Three-spin clusters in a Heisenberg magnet on a graph of seven sites and nine bonds

Site i has spin sᵢ and spin vector Sᵢ (ħ = 1). Enclose the lowest eigenvalue E₀ of
  (a) H = S₁·S₂ + 2S₁·S₃ + 2S₂·S₃ + S₂·S₄ + 4S₃·S₅ + S₄·S₆ + 2S₄·S₇ + 4S₅·S₇ + 2S₆·S₇, with all spins 1/2
  (b) H = 2S₁·S₂ + 4S₁·S₃ + 3S₂·S₃ + 3S₂·S₄ + 3S₃·S₅ + 2S₄·S₆ + 3S₄·S₇ + 3S₅·S₇ + 4S₆·S₇, with all spins 1/2

Bounds are rounded outwards (lower ones down, upper ones up). Percentages come from the rounded numbers as printed.

(a) Giving each term its own lowest eigenvalue, E₀ ≥ −57/4. On the doublets of three spins ½, the swaps 2Sᵢ·Sⱼ + ½ act as reflections in mirrors 60° apart. So a cluster with couplings u, v, w has the levels −(u + v + w)/4 ± R/2, with R² = u² + v² + w² − uv − uw − vw, and a quartet at (u + v + w)/4. Split H into these parts:
  S₁·S₂ + S₁·S₃ + S₂·S₃ has R² = 1 + 1 + 1 − 1 − 1 − 1 = 0, minimum −3/4
  S₁·S₃ + S₃·S₅ has R² = 1 + 1 − 1 = 1, minimum −1
  (1/2)S₂·S₃ + (1/2)S₂·S₄ has R² = 1/4 + 1/4 − 1/4 = 1/4, minimum −1/2
  (1/2)S₂·S₃ + (1/2)S₃·S₅ has R² = 1/4, minimum −1/2
  (1/2)S₂·S₄ + (1/2)S₄·S₇ has R² = 1/4, minimum −1/2
  (5/2)S₃·S₅ + (5/2)S₅·S₇ has R² = 25/4 + 25/4 − 25/4 = 25/4, minimum −5/2
  (1/2)S₄·S₇ + (1/2)S₅·S₇ has R² = 1/4, minimum −1/2
  S₄·S₆ + S₄·S₇ + S₆·S₇ has R² = 0, minimum −3/4
  S₅·S₇ + S₆·S₇ has R² = 1, minimum −1
The shared terms add up: 1 + 1 = 2 for S₁·S₃, S₆·S₇; 1 + 1/2 + 1/2 = 2 for S₂·S₃; 1 + 1/2 + 5/2 = 4 for S₃·S₅; 1/2 + 1/2 = 1 for S₂·S₄; 1/2 + 1/2 + 1 = 2 for S₄·S₇; 5/2 + 1/2 + 1 = 4 for S₅·S₇. So E₀ ≥ −8.

For an upper bound, take a + 2b − 2c − d, where a = (1,2)(3,5)(4,7), b = (1,3)(2,4)(5,7), c = (2,4)(3,5)(6,7), d = (2,3)(4,6)(5,7) are products of singlets (↑↓ − ↓↑)/√2, with the free spin up. Between two of them, Sᵢ·Sⱼ is −3/4 or 3/4 times the overlap if their bonds link i to j in an odd or even number of steps, and otherwise 0. So
  ⟨a|H|a⟩ = (3/4)(−1 − 4 − 2) = −21/4
  ⟨a|b⟩ = 1/4, ⟨a|H|b⟩ = (3/16)(−1 − 2 + 2 − 1 − 4 − 2 − 4) = −9/4
  ⟨a|c⟩ = −1/4, ⟨a|H|c⟩ = (−3/16)(−1 − 1 − 4 + 1 − 2 − 2) = 27/16
  ⟨a|d⟩ = 1/8, ⟨a|H|d⟩ = (3/32)(−1 + 2 − 2 + 1 − 4 − 1 − 2 − 4 + 2) = −27/32
  ⟨b|H|b⟩ = (3/4)(−2 − 1 − 4) = −21/4
  ⟨b|c⟩ = −1/4, ⟨b|H|c⟩ = (−3/16)(−2 − 1 − 4 − 4 − 2) = 39/16
  ⟨b|d⟩ = −1/4, ⟨b|H|d⟩ = (−3/16)(1 − 2 − 2 − 1 − 1 − 4) = 27/16
  ⟨c|H|c⟩ = (3/4)(−1 − 4 − 2) = −21/4
  ⟨c|d⟩ = 1/4, ⟨c|H|d⟩ = (3/16)(−2 − 1 − 4 − 1 + 2 − 4 − 2) = −9/4
  ⟨d|H|d⟩ = (3/4)(−2 − 1 − 4) = −21/4
and ⟨H⟩ = [−21/4 + 4·(−9/4) − 4·(27/16) − 2·(−27/32) + 4·(−21/4) − 8·(39/16) − 4·(27/16) + 4·(−21/4) + 4·(−9/4) − 21/4]/[1 + 4·(1/4) − 4·(−1/4) − 2·(1/8) + 4 − 8·(−1/4) − 4·(−1/4) + 4 + 4·(1/4) + 1] = −181/28 ≤ −6.4642.

Hence −8 ≤ E₀ ≤ −6.4642, a gap of 24% of the trial energy's depth below the spectrum's mean (at 0). Numerically (uncertified) E₀ ≈ −6.5868, so the lower bound has 92% of the slack.

(b) Term by term, E₀ ≥ −81/4. Split H into these parts:
  2S₁·S₂ + 2S₁·S₃ + 2S₂·S₃ has R² = 4 + 4 + 4 − 4 − 4 − 4 = 0, minimum −3/2
  2S₁·S₃ + 2S₃·S₅ has R² = 4 + 4 − 4 = 4, minimum −2
  S₂·S₃ + (3/2)S₂·S₄ has R² = 1 + 9/4 − 3/2 = 7/4, minimum −5/8 − √7/4
  (3/2)S₂·S₄ + S₄·S₇ has R² = 9/4 + 1 − 3/2 = 7/4, minimum −5/8 − √7/4
  S₃·S₅ + S₅·S₇ has R² = 1, minimum −1
  2S₄·S₆ + 2S₄·S₇ + 2S₆·S₇ has R² = 0, minimum −3/2
  2S₅·S₇ + 2S₆·S₇ has R² = 4, minimum −2
Here 2 + 2 = 4 for S₁·S₃, S₆·S₇; 2 + 1 = 3 for S₂·S₃, S₃·S₅; 3/2 + 3/2 = 3 for S₂·S₄; 1 + 2 = 3 for S₄·S₇, S₅·S₇. So E₀ ≥ −37/4 − √7/2 ≥ −10.5729.

For an upper bound, take 2a + 3b − 2c, where a = (1,3)(2,4)(5,7), b = (1,3)(2,4)(6,7), c = (2,4)(3,5)(6,7). So
  ⟨a|H|a⟩ = (3/4)(−4 − 3 − 3) = −15/2
  ⟨a|b⟩ = 1/2, ⟨a|H|b⟩ = (3/8)(−4 − 3 − 3 − 4) = −21/4
  ⟨a|c⟩ = −1/4, ⟨a|H|c⟩ = (−3/16)(−4 − 3 − 3 − 3 − 4) = 51/16
  ⟨b|H|b⟩ = (3/4)(−4 − 3 − 4) = −33/4
  ⟨b|c⟩ = −1/2, ⟨b|H|c⟩ = (−3/8)(−4 − 3 − 3 − 4) = 21/4
  ⟨c|H|c⟩ = (3/4)(−3 − 3 − 4) = −15/2
and ⟨H⟩ = [4·(−15/2) + 12·(−21/4) − 8·(51/16) + 9·(−33/4) − 12·(21/4) + 4·(−15/2)]/[4 + 12·(1/2) − 8·(−1/4) + 9 − 12·(−1/2) + 4] = −1143/124 ≤ −9.2177.

Hence −10.5729 ≤ E₀ ≤ −9.2177, a gap of 15% of the trial energy's depth below the spectrum's mean (at 0). Numerically E₀ ≈ −9.4110, so the lower bound has 86% of the slack.